A Landau-level droplet of nine bosons at L = 43 with V₀ and V₂ repulsion: bounds from smaller clusters

Nine bosons in the plane are restricted to one Landau level, with orbitals of angular momentum 0, 1, 2, … and total angular momentum L = 43, which leaves 19,720 states. A pair of relative angular momentum m (even) has the energy V_m = 1 at m = 0, 0.5 at m = 2 and 0 beyond. Bound the least interaction energy E.

Bounds are rounded outwards (lower ones down, upper ones up), the certificate's constant down, and the first term of each S(x) up. Gaps come from the printed numbers.

The energy is Σ V_m n_m, where n_m ≥ 0 is the mean number of pairs with that m, so conditions on the n_m bound it from below. The m of the 36 pairs sum to 9/2 times the part of L that isn't in the centre of mass, so Σ m n_m ≤ 9·43/2 = 193.5, a mean m ≤ 43/8. That allows n₄ = 36, so it gives only E ≥ 0.

The guiding-centre structure factor at wave number √x is a mean square. Averaged over directions, that says S(x) = 4.5 exp(x/2) + Σ n_m L_m(x) ≥ 0, with Laguerre's L_m. With the first term rounded up, that optimum has S(0.8) ≈ 6.72 + 36·(−0.604) ≈ −15.0. Imposing it at 19 points up to x = 5 gives 4.65, at n₀ ≈ 4.65, n₄ ≈ 22.84 and n₁₂ ≈ 8.51 (rounded afterwards). The rounded certificate is V_m ≥ 0.4761 − 0.0473 m + 0.523 L_m(0.7) for m = 0, 2, …, 42, so E ≥ 36·0.4761 − 0.0473·193.5 − 0.523·6.39 ≥ 4.64. The unrounded certificate, which isn't printed, proves the stronger 4.65.

Clusters give another bound. Let e_k(M) be the least energy of k particles with angular momentum M. Any k of the nine have the same energy per pair as the whole, and a mean internal M ≤ 43(k − 1)/8, so the lower convex hull of e_k over all M ≤ 43 bounds that energy. Only M near the mean are listed, but the hull also takes in the others, bounded by diagonalization or by the hull for k − 1.
k = 3, mean M ≤ 43/4: for M = 6 to 15, e₃ ≥ 0.75, 0.7499, 0.7499, 0.2078, 0.2078, 0.2078, 0, 0, 0, 0. The hull rests on M = 9 and 12, so E ≥ (36/3)·[(5/12)·0.2078 + (7/12)·0] ≥ 1.03.
k = 4, mean M ≤ 129/8: for M = 12 to 21, e₄ ≥ 1.1506, 1.1506, 0.9948, 0.9948, 0.5389, 0.5389, 0.5354, 0.5354, 0.1596, 0.1596. The hull rests on M = 16 and 20, so E ≥ (36/6)·[(31/32)·0.5389 + (1/32)·0.1596] ≥ 3.16.
k = 5, mean M ≤ 43/2: for M = 17 to 26, e₅ ≥ 2.1061, 1.8667, 1.8667, 1.5881, 1.5522, 1.3693, 1.2791, 1.141, 0.9999, 0.9999. The hull rests on M = 20 and 25, so E ≥ (36/10)·[(7/10)·1.5881 + (3/10)·0.9999] ≥ 5.08.

From above, the best single configuration, in the orbitals 0³ 3¹ 8⁵ (exponents are occupations), has n₀, n₂, …, n₁₄ ≈ 6.64, 7.30, 10.23, 4.39, 0.99, 2.60, 0.85, 1.05 and, from all its unrounded n_m, E ≤ 10.29. Diagonalization gives 5.15, 4.31, 11.65, 5.64, 3.07, 1.69, 1.78, 1.45 and E ≤ 7.31.
bound | largest matrix | E ≥ | gap/7.31 | time
pairs | 1 | 0.00 | 100% | –
pairs and S(x) | 1 | 4.65 | 36% | 20 ms
k = 3 | 27 | 1.03 | 86% | 9 ms
k = 4 | 120 | 3.16 | 57% | 10 ms
k = 5 | 918 | 5.08 | 31% | 0.6 s

For L = 40 to 45, the best of these methods, rerun at each L, put E in [5.71, 7.86], [5.50, 7.73], [5.29, 7.41], [5.08, 7.31], [4.87, 7.02], [4.65, 6.87].